The second heavy-hole miniband of a GaAs/AlGaAs superlattice with four layers in 8.9 nm

At zero in-plane momentum, a heavy hole's envelope u(z) has H = −(d/dz) p (d/dz) + V, with p = (38.1/m) meV nm² for a relative mass m. These model layers repeat without end:

layer | material | d (nm) | V (meV) | m
1 | Al0.3Ga0.7As | 1.2 | 150 | 0.38
2 | GaAs | 2.5 | 0 | 0.35
3 | Al0.3Ga0.7As | 1.2 | 150 | 0.38
4 | GaAs | 4 | 0 | 0.35

Enclose miniband 2 for all Bloch vectors, in meV.

All bounds are rounded outwards (lower ones down, upper ones up). Widths, gaps and percentages come from the printed bounds.

A free (Neumann) cut lets u jump, so it can only lower the levels. A hard (Dirichlet) one forces u = 0, and can only raise them. Neither leaves any dependence on the Bloch vector. Cutting all four interfaces leaves boxes with levels V + p(jπ/d)², from j = 0 if free and j = 1 if hard. Here p ≈ 100.3, 108.857, 100.3, 108.857 and pπ²/d² ≈ 687, 172, 687, 67.1. Rounded outwards, the free levels start 0, 0, 67 and the hard ones 68, 172, 269.

Cutting through the middles of layers 1 and 3 leaves two wells.

between layers | lowest free levels ≥ | lowest hard levels ≤
1 and 3 | 38.3, 161.0 | 82.4, 328.7
3 and 1 | 23.1, 94.8 | 41.2, 164.5

Sorted, these put miniband 2 in [38.3, 82.4] and miniband 3 above 94.8, which proves a gap between them.

Each level is certified by a count. A layer's solution with end values u and w gives ⟨H − E⟩ = a(u² + w²) − 2buw, where q = √(|E − V|/p), a = pq cot qd and b = pq/sin qd (hyperbolic if E < V). Adding these forms gives an exact Schur complement, a cyclic matrix in which neighbouring interfaces couple by −b (the last by +b if u is antiperiodic). So the levels below E number Σ ⌊qd/π⌋, over layers with E > V, plus that matrix's negative pivots (Wittrick–Williams).

By Floquet theory the bottom of miniband 2 is the second antiperiodic level. At E = 51.3, with p and q unrounded in the later columns:

layer | E − V | q | qd | a | b
1 | −98.7 | 0.9922 | 1.191 | 119.74 | 66.65
2 | 51.3 | 0.6865 | 1.716 | −10.94 | 75.53
3 | −98.7 | 0.9922 | 1.191 | 119.74 | 66.65
4 | 51.3 | 0.6865 | 2.746 | −178.91 | 193.89

From the interface before layer 1, the diagonal is −59.17, 108.80, 108.80, −59.17 and the corner entry 193.89. These rounded entries have pivots −59.2, 184, 77.8, 2.4, of the same signs as the exact ones, so the count is 0 + 1 = 1 and the bottom is above 51.3.

The top of miniband 2 is the second periodic level. At E = 63.7:

layer | E − V | q | qd | a | b
1 | −86.3 | 0.9278 | 1.113 | 115.520 | 68.499
2 | 63.7 | 0.7650 | 1.912 | −29.608 | 88.379
3 | −86.3 | 0.9278 | 1.113 | 115.520 | 68.499
4 | 63.7 | 0.7650 | 3.060 | −1016.535 | 1019.940

From the interface before layer 1, the diagonal is −901.015, 85.912, 85.912, −901.015 and the corner entry −1019.940. These rounded entries have pivots −901, 91.1, 0.19, −47.9, of the same signs as the exact ones, so the count is 0 + 2 = 2 and the top is below 63.7.

Bisecting on the same count gives the levels for each choice of cut:

cut at | bottom ≥ | top ≤ | excess over the last row's width | time
every interface | 0 | 172 | 1297% | –
every barrier | 38.3 | 82.4 | 258% | 0.1 s
middle of layer 1 only | 46.7 | 68.2 | 75% | 28 ms on average
middle of layer 2 only | 51.3 | 112.0 | 393% | –
middle of layer 3 only | 46.7 | 68.2 | 75% | –
middle of layer 4 only | 31.1 | 112.0 | 557% | –
no cut | 51.39 | 63.70 | – | 17 ms

The free cut in layer 1 loses about 4.7 at the bottom. Adding γu² just after it and subtracting γu² just before it changes nothing in the uncut crystal, but makes the bound 50.16 at γ = 31, 51.39 at γ = 63 and 45.26 at γ = 130 meV nm. These γ are chosen from the uncut crystal's edge state, as about half, once and twice its p(du/dz)/u ≈ 62.9 there.

With no cut, the bottom is also at most 51.40 and the top at least 63.69, so the width lies in [12.29, 12.31]. Miniband 1 ends in [31.11, 31.12], so the gap below lies in [20.27, 20.29]. Miniband 3 starts in [111.92, 111.93], so the gap above lies in [48.22, 48.24].